Slowest relaxation of exchange of quanta between equally spaced levels

N particles react by
A + C ⇌ 2B, k = 4 forward, 3 back
A + D ⇌ B + C, k = 2 forward, 1 back
A + E ⇌ B + D, k = 6 forward, 1 back
A + E ⇌ 2C, k = 9 forward, 1 back
B + D ⇌ 2C, k = 3 forward, 2 back
B + E ⇌ C + D, k = 9 forward, 2 back
C + E ⇌ 2D, k = 3 forward, 1 back
at rates k·nn′/N, or k·n(n − 1)/N for like reactants. Bound the master equation's least nonzero decay rate Δ, over all compositions, as N → ∞.

All bounds are rounded outwards (lower ones down, upper ones up). The percentage width comes from the printed bounds.

Write dp/dt = −Hp/N. Detailed balance holds at A:B:C:D:E = 1:2:3:3:1, so H is similar to a sum of positive terms hᵢⱼ, one for each pair of particles. It conserves n(B) + 2n(C) + 3n(D) + 4n(E). Two particles: H = [[4,−6], [−4,6]] on AC,BB; H = [[2,−1], [−2,1]] on AD,BC; H = [[15,−1,−2], [−6,4,−4], [−9,−3,6]] on AE,BD,CC; H = [[9,−2], [−9,2]] on BE,CD; H = [[3,−2], [−3,2]] on CE,DD; and H = 0 on any other pair. So a pair term has norm at most 16.773.

Upper bounds. The fractions obey a′ = −4ac − 2ad − 15ae + 3b² + bc + bd + c², b′ = 8ac + 2ad + 6ae − 6b² − bc − 4bd − 9be + 2c² + 2cd, c′ = −4ac + 2ad + 18ae + 3b² − bc + 6bd + 9be − 6c² − 2cd − 3ce + d², d′ = −2ad + 6ae + bc − 4bd + 9be + 2c² − 2cd + 6ce − 2d², e′ = −15ae + bd − 9be + c² + 2cd − 3ce + d². Near an equilibrium, linear observables are eigenfunctions up to an error of order 1/√N, so each nonzero eigenvalue x of the linearized dynamics is at least Δ. Among the species present, its matrix is minus the Jacobian. For absent species it is instead minus the rate matrix of one such particle in that background, which counts as lost when a reaction leaves two of them. A search for equilibria with low x gave these examples. By composition A:B:C:D:E,
1:0:0:0:0 has [[0,0,0,0,0], [0,0,0,0,0], [0,0,4,0,0], [0,0,0,2,0], [0,0,0,0,15]], x²(x − 2)(x − 4)(x − 15) = 0, so Δ ≤ 2.
0:0:0:0:1 has [[15,0,0,0,0], [0,9,0,0,0], [0,0,3,0,0], [0,0,0,0,0], [0,0,0,0,0]], x²(x − 3)(x − 9)(x − 15) = 0, so Δ ≤ 3.
1296:432:108:18:1 has [[483,−2718,4536,2160,19440], [−906,5373,−10404,−1080,−3888], [378,−2601,6951,−5004,−26892], [30,−45,−834,4608,−12312], [15,−9,−249,−684,23652]]/1855, so Δ ≤ 2.559.
1:2:3:3:1 has [[33,−18,−4,0,15], [−36,48,−24,0,12], [−12,−36,51,−14,−27], [0,0,−14,28,−42], [15,6,−9,−14,42]]/10, x²(500x³ − 10100x² + 66235x − 140868) = 0, so Δ ≤ 4.898.
1:4:12:24:16 has [[336,−60,−24,−2,15], [−240,300,−100,−10,30], [−288,−300,248,−50,−18], [−48,−60,−100,138,−114], [240,120,−24,−76,87]]/57, x²(61731x³ − 1201047x² + 7526470x − 15008600) = 0, so Δ ≤ 4.215.

Lower bounds. H² sums products of pair terms that coincide (≥ 0), share one particle (T) or are disjoint (R ≥ 0). If T + tR ≥ κH for n particles and some fixed t, averaging over the n-subsets of N particles gives T + tR(n − 3)/(N − 3) ≥ κH(N − 2)/(n − 2). For large N the left side is at most H², so Δ ≥ κ/(n − 2). For n = 3, κ is the least generalized eigenvalue away from the zero mode. On the classes of connected states on which H acts:
AAC,ABB: H = [[8,−6], [−8,6]], T = [[32,−24], [−32,24]], κ = 4
AAD,ABC,BBB: H = [[4,−1,0], [−4,5,−18], [0,−4,18]], T = [[8,−6,18], [−24,58,−234], [16,−52,216]], κ² − 14κ + 20 = 0, κ = 7 − √29
AAE,ABD,ACC,BBC: H = [[30,−1,−2,0], [−12,6,−4,−2], [−18,−3,14,−6], [0,−2,−8,8]], T = [[450,−17,−46,14], [−204,24,−12,2], [−414,−9,146,−66], [168,2,−88,50]], 17κ³ − 439κ² + 2908κ − 4124 = 0, κ = 1.948
ABE,ACD,BBD,BCC: H = [[24,−2,−2,−2], [−9,8,−6,−2], [−6,−4,14,−4], [−9,−2,−6,8]], T = [[276,−30,−26,−14], [−135,42,−42,16], [−78,−28,128,−40], [−63,16,−60,38]], 45κ³ − 1028κ² + 6709κ − 9974 = 0, κ = 2.101
ACE,ADD,BBE,BCD,CCC: H = [[22,−2,−6,−1,−6], [−3,6,0,−1,0], [−4,0,24,−2,0], [−6,−4,−18,7,−12], [−9,0,0,−3,18]], T = [[270,−42,−198,16,−114], [−63,24,36,−7,30], [−132,16,378,−36,48], [96,−28,−324,72,−180], [−171,30,108,−45,216]], 34κ⁴ − 1339κ³ + 17174κ² − 83415κ + 117276 = 0, κ = 2.339
ADE,BCE,BDD,CCD: H = [[17,−1,−2,−2], [−2,13,−2,−4], [−6,−3,10,−4], [−9,−9,−6,10]], T = [[66,−3,−14,−4], [−6,96,−8,−36], [−42,−12,64,−28], [−18,−81,−42,68]], 53κ³ − 942κ² + 5326κ − 9432 = 0, κ = 3.590
AEE,BDE,CCE,CDD: H = [[30,−1,−2,0], [−12,13,−4,−4], [−18,−3,12,−2], [0,−9,−6,6]], T = [[450,−24,−42,8], [−288,96,−24,−24], [−378,−18,108,−14], [216,−54,−42,30]], 11κ³ − 304κ² + 2393κ − 5448 = 0, κ = 4.076
BEE,CDE,DDD: H = [[18,−2,0], [−18,5,−6], [0,−3,6]], T = [[162,−24,12], [−216,42,−36], [54,−18,24]], (κ − 3)(κ − 10) = 0, κ = 3
CEE,DDE: H = [[6,−2], [−6,2]], T = [[18,−6], [−18,6]], κ = 3
So Δ ≥ 1.61.
For n = 4, t = 1, κ is the least generalized eigenvalue away from the zero mode. On the worst classes of connected states on which H acts:
AAAD,AABC,ABBB: H = [[6,−1,0], [−6,9,−18], [0,−8,18]], T + R = [[24,−12,18], [−72,148,−306], [48,−136,288]], κ² − 20κ + 56 = 0, κ = 10 − 2√11
AAAE,AABD,AACC,ABBC,BBBB: H = [[45,−1,−2,0,0], [−18,8,−4,−2,0], [−27,−3,22,−6,0], [0,−4,−16,12,−36], [0,0,0,−4,36]], T + R = [[1350,−34,−92,14,0], [−612,56,−24,−10,72], [−1242,−18,420,−138,216], [504,−20,−368,286,−1368], [0,16,64,−152,1080]], 22κ⁴ − 1791κ³ + 48636κ² − 483708κ + 1276224 = 0, κ = 4.061
AABE,AACD,ABBD,ABCC,BBBC: H = [[39,−2,−2,−2,0], [−9,14,−6,−2,0], [−12,−8,16,−4,−3], [−18,−4,−6,16,−18], [0,0,−2,−8,21]], T + R = [[1002,−60,−60,−60,42], [−270,156,−90,−12,54], [−360,−120,224,−36,−30], [−540,−24,−54,316,−468], [168,48,−20,−208,402]], κ = 5.038
So Δ ≥ 1.68.

Lower bounds on Δ as n grows. Knabe's version uses only the n-particle gap ε and the pair term's norm, and the other columns are κ/(n − 2):
n | largest matrix | gap ε of H ≥ | Knabe (ε − 16.773)/(n − 2) | t = 0 | t = 1 | t = 100 | seconds
3 | 5 | 4.767 | none | 1.61 | 1.61 | 1.61 | 0.07
4 | 8 | 6.587 | none | 1.68 | 1.68 | 1.68 | 0.1
5 | 12 | 8.443 | none | 1.72 | 1.72 | 1.72 | 0.1
7 | 24 | 12.22 | none | 1.79 | 1.79 | 1.79 | 0.2
10 | 55 | 18 | 0.153 | 1.84 | 1.84 | 1.84 | 0.6
15 | 150 | 27.76 | 0.845 | 1.88 | 1.88 | 1.88 | 2

So 1.88 ≤ Δ ≤ 2, a width of 6.0% of the upper bound. A worst state (uncertified) at n = 15, t = 100 has mean composition 93:<1:≈0:7:≈0%, against 100:0:0:0:0% for the best equilibrium above.